Counting the bound states of the well (2 + r)/(1 + r)⁵

In the continuum in three dimensions, H = −∇² + V(r) (ħ = 1, mass ½), with V(r) = −500(2 + r)/(1 + r)⁵. For E = 0, −60 and −200, limit the number N(ℓ) of levels below E with angular momentum ℓ, and the total Σ(2ℓ + 1)N(ℓ).

Limits and their constants are rounded outwards to the digits shown (lower ones down, upper ones up), before being turned into whole counts. The tables' limits and the percentages come from the printed numbers.

In t = ln r, N(ℓ) counts the levels of −d²/dt² − q below −λ², where λ = ℓ + ½ and q = r²(E − V). At E = 0, q = 500r²(2 + r)/(1 + r)⁵, which peaks at r ≈ 0.85. As q ≤ 47.52 ≤ 7.5², only ℓ ≤ 6 can count (Hardy). Each nodal interval needs its own share of ∫q₊^p dt, where q₊ = max(q, 0) (Bargmann for p = 1, otherwise Glaser–Martin–Grosse–Thirring):
∫q₊ dt = 125, times 1/2, gives N ≤ 62.50/λ
∫q₊² dt = 256250/63 ≈ 4067.5, times 3/16, gives N ≤ 762.7/λ³
∫q₊⁴ dt = 80468750000/12597 ≈ 6387900, times 945/8192, gives N ≤ 736900/λ⁷
∫√q₊ dt ≈ 27.257, times 2/π, gives N ≤ 17.36, as V is monotonic (Calogero–Cohn)
Solvable wells in t, with y ∝ r^b, give both limits. Pöschl and Teller's c + Ay/(1 + y)² has ⌈(√(A + b²/4) − 2√(λ² − c))/b − ½⌉ levels. A negative count means none. Interval arithmetic proves:
(a) Aimed at ℓ = 4, y = (r/0.85)^(5/4) allows q ≥ −11.97 + 236y/(1 + y)², so N ≥ ⌈11.800 − 8√(λ² + 11.97)/5⌉.
(b) Aimed at ℓ = 0, y = (r/0.85)^(3/2) allows q ≥ −0.81 + 192y/(1 + y)², so N ≥ ⌈8.751 − 4√(λ² + 0.81)/3⌉.
(c) Aimed at ℓ = 0, y = (r/0.85)^(3/2) allows q ≤ 200y/(1 + y)², so N ≤ ⌈8.942 − 4λ/3⌉.
The table has the three integral limits that depend on λ, which are to be rounded down, and the lettered ones, which are to be rounded up. Then come the range that all the limits prove, Calogero and Cohn's included, and the true N from a validated node count.
ℓ | p=1 | p=2 | p=4 | (a) | (b) | (c) | proved | N
0 | 125 | 6110 | 94400000 | 6.20 | 7.37 | 8.28 | 8–9 | 8
1 | 41.7 | 226 | 43200 | 5.76 | 6.41 | 6.95 | 7 | 7
2 | 25.0 | 48.9 | 1210 | 4.97 | 5.20 | 5.61 | 6 | 6
3 | 17.9 | 17.8 | 115 | 3.92 | 3.93 | 4.28 | 4–5 | 5
4 | 13.9 | 8.37 | 19.8 | 2.71 | 2.63 | 2.95 | 3 | 3
5 | 11.4 | 4.59 | 4.85 | 1.40 | 1.32 | 1.61 | 2 | 2
6 | 9.62 | 2.78 | 1.51 | 0.01 | 0.001 | 0.28 | 1 | 1
The total, 156, is bracketed by 8 + 21 + 30 + 28 + 27 + 22 + 13 = 149 and 9 + 21 + 30 + 35 + 27 + 22 + 13 = 157. For ℓ ≤ 6, Bargmann alone allows 847, and all the integrals 401. Numerically, as λ rises from ½, N drops at λ ≈ 1.105, 1.954, 2.767, 3.555, 4.323, 5.074, 5.813 and 6.541. These have Σλ ≈ 31.132 and Σλ³ ≈ 762.63, which are 50% and 99.99% of their Lieb–Thirring limits, 62.50 and 762.7.

At E = −60, q = 20r²(−3 + 50/(1 + r)⁵ + 25r/(1 + r)⁵), which peaks at r ≈ 0.45 and vanishes at 0.889. As q ≤ 26.56 ≤ 5.5², only ℓ ≤ 4 can count. The integrals are about 41.046, 767.33, 383334 and 11.557, so N ≤ 20.53/λ, 143.9/λ³, 44230/λ⁷ and 7.36.
Morse's c + A(2y − y²) has ⌈(√A − √(λ² − c))/|b| − ½⌉ levels.
(a) Aimed at ℓ = 3, y = r/0.45 allows q ≥ −9.63 + 36(2y − y²), so N ≥ ⌈5.500 − √(λ² + 9.63)⌉.
(b) Aimed at ℓ = 0, y = (r/0.48)^(5/4) allows q ≥ −1.33 + 27(2y − y²), so N ≥ ⌈3.656 − 4√(λ² + 1.33)/5⌉.
(c) Aimed at ℓ = 3, y = (r/0.41)^(5/2) allows q ≤ 4.03 + 96y/(1 + y)², so N ≤ ⌈3.451 − 4√(λ² − 4.03)/5⌉ for λ² > 4.03.
(d) Aimed at ℓ = 0, y = (r/0.38)² allows q ≤ 0.03 + 116y/(1 + y)², so N ≤ ⌈4.909 − √(λ² − 0.03)⌉.
ℓ | p=1 | p=2 | p=4 | (a) | (b) | (c) | (d) | proved | N
0 | 41.1 | 1160 | 5670000 | 2.35 | 2.65 | none | 4.44 | 3–5 | 3
1 | 13.7 | 42.7 | 2590 | 2.05 | 2.14 | none | 3.42 | 3–4 | 3
2 | 8.22 | 9.21 | 72.5 | 1.51 | 1.45 | 2.26 | 2.42 | 2–3 | 2
3 | 5.87 | 3.36 | 6.88 | 0.82 | 0.70 | 1.16 | 1.42 | 1–2 | 1
4 | 4.57 | 1.58 | 1.19 | 0.03 | −0.07 | 0.23 | 0.42 | 1 | 1
The total, 38, is bracketed by 3 + 9 + 10 + 7 + 9 = 38 and 5 + 12 + 15 + 14 + 9 = 55.

At E = −200, q = 100r²(−2 + 10/(1 + r)⁵ + 5r/(1 + r)⁵), which peaks at r ≈ 0.25 and vanishes at 0.435. As q ≤ 10.55 ≤ 3.5², only ℓ ≤ 2 can count. The integrals are about 14.151, 103.15, 8034.5 and 6.4870, so N ≤ 7.076/λ, 19.35/λ³, 926.9/λ⁷ and 4.13.
(a) Aimed at ℓ = 2, y = (r/0.25)^(5/4) allows q ≥ −2.59 + 13(2y − y²), so N ≥ ⌈2.384 − 4√(λ² + 2.59)/5⌉.
(b) Aimed at ℓ = 0, y = (r/0.27)^(3/2) allows q ≥ −0.15 + 10(2y − y²), so N ≥ ⌈1.608 − 2√(λ² + 0.15)/3⌉.
(c) Aimed at ℓ = 2, y = (r/0.24)³ allows q ≤ 2.57 + 32.8y/(1 + y)², so N ≤ ⌈1.474 − 2√(λ² − 2.57)/3⌉ for λ² > 2.57.
(d) Aimed at ℓ = 0, y = (r/0.2)^(5/2) allows q ≤ 0.17 + 52y/(1 + y)², so N ≤ ⌈2.428 − 4√(λ² − 0.17)/5⌉.
ℓ | p=1 | p=2 | p=4 | (a) | (b) | (c) | (d) | proved | N
0 | 14.2 | 155 | 119000 | 1.03 | 1.18 | none | 2.21 | 2–3 | 2
1 | 4.72 | 5.74 | 54.3 | 0.62 | 0.57 | none | 1.28 | 1–2 | 1
2 | 2.84 | 1.24 | 1.52 | 0.005 | −0.08 | 0.20 | 0.46 | 1 | 1
The total, 10, is bracketed by 2 + 3 + 5 = 10 and 3 + 6 + 5 = 14.